Barta's bound for the XXZ model on a sawtooth chain of 3 triangles

For 7 spins 1/2, H = Σ (−SᵢˣSⱼˣ − SᵢʸSⱼʸ + SᵢᶻSⱼᶻ) over 9 bonds: 1–2, 1–3, 2–3, 3–4, 3–5, 4–5, 5–6, 5–7, 6–7. Bound the lowest energy E with total Sᶻ = 1/2, and the step from E to the lowest energy with Sᶻ = 3/2.

Bounds are rounded outwards (lower ones down, upper ones up) unless marked “about”. Errors and the step's range come from the printed bounds.

Every exchange element is −1/2, though the graph has odd loops, so E ≥ min Hψ/ψ for any ψ > 0 on the 35 configurations with 3 spins down. If a counts antiparallel bonds, ψ = 1 has Hψ/ψ = 2.25 − a. As a is at most 6 and averages 9×2×3×4/(7×6) = 36/7, −3.75 ≤ E ≤ −2.892.

Take ψ = tᵃ with t = 1. Exchanging an antiparallel bond's spins adds −½t^(the change in a) to the diagonal energy. The worst configuration at each a:
a | configurations | down spins of the worst | Hψ/ψ
6 | 22 | {1,2,5} | −0.75 − ½(2 + 3t⁻² + t⁻⁴) ≥ −3.750
4 | 11 | {1,2,4} | 0.25 − ½(t² + 2 + t⁻²) ≥ −1.750
2 | 2 | {1,2,3} | 1.25 − ½(t⁴ + t²) ≥ 0.250
So E ≥ −3.750. No other t does better.

For comparison, H is half the sum of the stars of 2 and 4 bonds around every site, with the minima −(2 + 2)/4 and −(4 + 2)/4, so E ≥ ½(−5×1 − 2×1.5) = −4.

The eigenvector certifies −3.43114 ≤ E ≤ −3.43113. Barta's and Rayleigh's bounds, each optimized, with parameters counted after symmetry and errors relative to that upper end:
  tᵃ (1 parameter): −3.750 (9.3%) and −3.365 (1.9%)
  a factor per bond and site (6 parameters): −3.447 (0.46%) and −3.43069 (0.013%)
  + pairs at distance 2 (6 parameters): −3.447 (0.46%) and −3.43069 (0.013%)
  + all pairs (6 parameters): −3.447 (0.46%) and −3.43069 (0.013%)
Rayleigh's best t is about 1.560, and at its unrounded value Barta's bound is about −4.6.

With 2 spins down, such functions give [−2.69554, −2.69553]. So by them alone the step lies between −2.69554 + 3.43069 = 0.73515 and −2.69553 + 3.447 = 0.75147. That sector's eigenvector certifies [−2.69554, −2.69553], and the two eigenvectors narrow the difference to [0.73559, 0.73561].